Order of two Bloch levels at Γ in a simple cubic lattice with space group P4₁32

A particle in the infinite continuum has H = −∇² + V, with

V = 0.2 C₁ + 0.3 C₂
C₁ = sin(x + y) + sin(x − y) + cyclic
C₂ = cos 2x sin 2y sin z + sin 2x cos 2y cos z + cyclic

Lengths are in units of a/2π and energies of (2πħ/a)²/2m, for a cube of side a. Reciprocal vectors G = (h, j, l) have integer entries, and |G|² = h² + j² + l².

At Bloch vector k = (0, 0, 0), sector A is even under (x, y, z) → (z + 3π/2, y + π/2, −x + π/2), and odd under (−x + π, −y, z + π). Sector B is even under (−x + π/2, z + 3π/2, y + π/2), and odd under (−x + π, −y, z + π). Bound their lowest levels, E_A and E_B, and Δ = E_B − E_A. “+ cyclic” adds the two images, under x → y → z → x, of all the terms before it in its sum.

Bounds are rounded outwards (lower ones down, upper ones up), and each term in a sum's upper bound is rounded up. Percentages, and bounds on Δ for this V, come from the printed numbers.

Term by term V ≥ −(0.2×6 + 0.3×6) = −3, and subdividing the cell proves V ≥ v = −1.01.

Sector A has symmetrized waves of kinetic energy 1, 2, 3, …, of which 13 are needed.

function | kinetic energy t | mean square
f₁ = cos x + sin z | 1 | 1
f₂ = cos x sin y cos z + sin x cos y sin z | 3 | 1/4
f₃ = sin 2x cos y + sin y sin 2z | 5 | 1/2
f₄ = cos 2x sin z − cos x cos 2z | 5 | 1/2
f₅ = cos 2x cos y cos z + sin x sin y cos 2z | 6 | 1/4
f₆ = sin 2x sin y sin z − cos x cos y sin 2z | 6 | 1/4
f₇ = sin x cos 2y cos z | 6 | 1/8
f₈ = cos 2x sin 2y + sin 2y cos 2z | 8 | 1/2
f₉ = sin 2x cos 2y sin 2z | 12 | 1/8
f₁₀ = cos 3x sin 2y sin z + cos x sin 2y sin 3z | 14 | 1/4
f₁₁ = sin 3x cos 2y cos z − sin x cos 2y cos 3z | 14 | 1/4
f₁₂ = sin 3x sin y cos 2z − cos 2x cos y cos 3z | 14 | 1/4
f₁₃ = cos 3x cos y sin 2z + sin 2x sin y sin 3z | 14 | 1/4

C₁f₁ = f₁ + 2 f₂ + f₃ + f₄
C₂f₁ = (1/2) f₅ − (1/2) f₆ + f₇ + (1/2) f₈ + f₉ + (1/2) f₁₀ + (1/2) f₁₁ + (1/2) f₁₂ + (1/2) f₁₃
Vf₁ = 0.2 f₁ + 0.4 f₂ + 0.2 f₃ + 0.2 f₄ + 0.15 f₅ − 0.15 f₆ + 0.3 f₇ + 0.15 f₈ + 0.3 f₉ + 0.15 f₁₀ + 0.15 f₁₁ + 0.15 f₁₂ + 0.15 f₁₃

So f₁ has energy θ = 1 + 0.2 = 1.2, and squared couplings (after normalization) w₂ = 0.4²/4 = 0.04, w₃ = 0.2²/2 = 0.02, w₄ = 0.2²/2 = 0.02, w₅ = 0.15²/4 = 0.005625, w₆ = 0.15²/4 = 0.005625, w₇ = 0.3²/8 = 0.01125, w₈ = 0.15²/2 = 0.01125, w₉ = 0.3²/8 = 0.01125, w₁₀ = 0.15²/4 = 0.005625, w₁₁ = 0.15²/4 = 0.005625, w₁₂ = 0.15²/4 = 0.005625 and w₁₃ = 0.15²/4 = 0.005625. W = V − v is nonnegative with mean 1.21 in f₁, so Cauchy–Schwarz gives W ≥ |Wf₁⟩⟨Wf₁|/⟨f₁, Wf₁⟩ (Aronszajn). This rank-one term lifts the lowest level of −∇² + v from −0.01 to at least E, for any E between that and the next level, 0.99, at which Σ w/(t + v − E) ≤ 1.21²/(E + 0.01) − 1.21. At E = 0.98 the left side is 0.04/1.01 + 0.04/3.01 + 0.0225/4.01 + 0.01125/6.01 + 0.01125/10.01 + 0.0225/12.01 ≤ 0.040 + 0.014 + 0.006 + 0.002 + 0.002 + 0.002 = 0.066 and the right is at least 0.268, so E_A ≥ 0.98. V averages 0 in f₂, so f₁ + u f₂ has energy (1.2 + 0.2 u + 0.75 u²)/(1 + 0.25 u²), and u = −0.22 gives E_A ≤ 1.18.

Sector B starts at t = 1, 2, 2, …, of which 13 are needed.

function | t | mean square
g₁ = sin y − cos z | 1 | 1
g₂ = cos x sin y sin z − sin x cos y cos z | 3 | 1/4
g₃ = sin x sin 2y − cos x sin 2z | 5 | 1/2
g₄ = cos 2y cos z + sin y cos 2z | 5 | 1/2
g₅ = sin 2x sin y cos z | 6 | 1/8
g₆ = sin x cos 2y sin z − cos x cos y cos 2z | 6 | 1/4
g₇ = cos x sin 2y cos z + sin x sin y sin 2z | 6 | 1/4
g₈ = sin 2x cos 2y − sin 2x cos 2z | 8 | 1/2
g₉ = sin 2x cos 2y cos 2z | 12 | 1/8
g₁₀ = sin 2x sin 3y cos z − sin 2x sin y cos 3z | 14 | 1/4
g₁₁ = cos 2x cos 3y sin z + cos 2x cos y sin 3z | 14 | 1/4
g₁₂ = cos x cos 3y cos 2z + sin x cos 2y sin 3z | 14 | 1/4
g₁₃ = sin x sin 3y sin 2z − cos x sin 2y cos 3z | 14 | 1/4

C₁g₁ = −g₁ + 2 g₂ + g₃ − g₄
C₂g₁ = −g₅ − (1/2) g₆ − (1/2) g₇ − (1/2) g₈ − g₉ + (1/2) g₁₀ − (1/2) g₁₁ − (1/2) g₁₂ + (1/2) g₁₃
Vg₁ = −0.2 g₁ + 0.4 g₂ + 0.2 g₃ − 0.2 g₄ − 0.3 g₅ − 0.15 g₆ − 0.15 g₇ − 0.15 g₈ − 0.3 g₉ + 0.15 g₁₀ − 0.15 g₁₁ − 0.15 g₁₂ + 0.15 g₁₃

Here θ = 1 − 0.2 = 0.8, and w₂ = 0.4²/4 = 0.04, w₃ = 0.2²/2 = 0.02, w₄ = 0.2²/2 = 0.02, w₅ = 0.3²/8 = 0.01125, w₆ = 0.15²/4 = 0.005625, w₇ = 0.15²/4 = 0.005625, w₈ = 0.15²/2 = 0.01125, w₉ = 0.3²/8 = 0.01125, w₁₀ = 0.15²/4 = 0.005625, w₁₁ = 0.15²/4 = 0.005625, w₁₂ = 0.15²/4 = 0.005625 and w₁₃ = 0.15²/4 = 0.005625. Now W has mean 0.81, and E = 0.748 lies between −0.01 and 0.99. The sum is 0.04/1.242 + 0.04/3.242 + 0.0225/4.242 + 0.01125/6.242 + 0.01125/10.242 + 0.0225/12.242 ≤ 0.0323 + 0.0124 + 0.0054 + 0.0019 + 0.0011 + 0.0019 = 0.0550, against 0.81²/0.758 − 0.81 ≥ 0.0555, so E_B ≥ 0.748. V averages 0 in g₂, so g₁ + u g₂ has energy (0.8 + 0.2 u + 0.75 u²)/(1 + 0.25 u²), and u = −0.18 gives E_B ≤ 0.782.

So far −0.432 ≤ Δ ≤ −0.198, which already puts B lower. Now let P project on a sector's n functions of least kinetic energy, listed above or not. Ritz's upper bound ignores the rest. Schur's lower bound keeps the couplings to them, but lowers V to −1.01 among them. Aronszajn's lowers W = V + 1.01 ≥ 0 to WP(PWP)⁻¹PW, and also bounds the second level, which Temple's inequality needs.

sector | n | Ritz (upper) | Schur | Aronszajn | Temple | (upper − best lower)/splitting | time
A | 1 | 1.20 | 0.98 | 0.98 | no bound | 56% | 4 ms
A | 3 | 1.178 | 1.152 | 1.152 | 1.037 | 6.6% | 12 ms
A | 9 | 1.1624 | 1.1573 | 1.1573 | 1.1066 | 1.3% | 10 ms
A | 20 | 1.1606 | 1.1576 | 1.1576 | 1.1206 | 0.76% | 15 ms
A | 44 | 1.157923 | 1.157902 | 1.157902 | 1.157406 | 0.0053% | 24 ms
A | 98 | 1.15790380 | 1.15790364 | 1.15790365 | 1.15789731 | 3.8×10⁻⁵% | 58 ms
B | 1 | 0.800 | 0.745 | 0.748 | 0.023 | 13% | 3 ms
B | 3 | 0.800 | 0.745 | 0.748 | 0.631 | 13% | 4 ms
B | 8 | 0.7724 | 0.7621 | 0.7624 | 0.6979 | 2.5% | 4 ms
B | 20 | 0.7665 | 0.7632 | 0.7633 | 0.7273 | 0.81% | 6 ms
B | 44 | 0.763528 | 0.763510 | 0.763510 | 0.763148 | 0.0046% | 11 ms
B | 102 | 0.76351144 | 0.76351127 | 0.76351127 | 0.76350500 | 4.3×10⁻⁵% | 29 ms

Hence −0.39439253 ≤ Δ ≤ −0.39439221, and B is lower. Among all the levels at this k (uncertified), E_A is shared by bands 5 to 7 and E_B is shared by bands 2 to 4.

First-order perturbation theory gives Δ = −0.4. Second order gives 1.2 − 0.04/2 − 0.04/4 − 0.0225/5 − 0.01125/7 − 0.01125/11 − 0.0225/13 ≈ 1.16114 for A, which is provably too high, by about 0.82% of |Δ|. For B it gives 0.8 − 0.04/2 − 0.04/4 − 0.0225/5 − 0.01125/7 − 0.01125/11 − 0.0225/13 ≈ 0.76114, which is provably too low, by about 0.60% of |Δ|.

With λV in place of V, second order predicts Δ ≈ −0.4 λ.

λ | predicted | certified Δ
−1 | 0.400 | [0.395, 0.396]
0.25 | −0.100 | [−0.1000, −0.0999]
0.5 | −0.200 | [−0.200, −0.199]
1 | −0.400 | [−0.395, −0.394]
2 | −0.800 | [−0.747, −0.746]
4 | −1.60 | [−1.15, −1.14]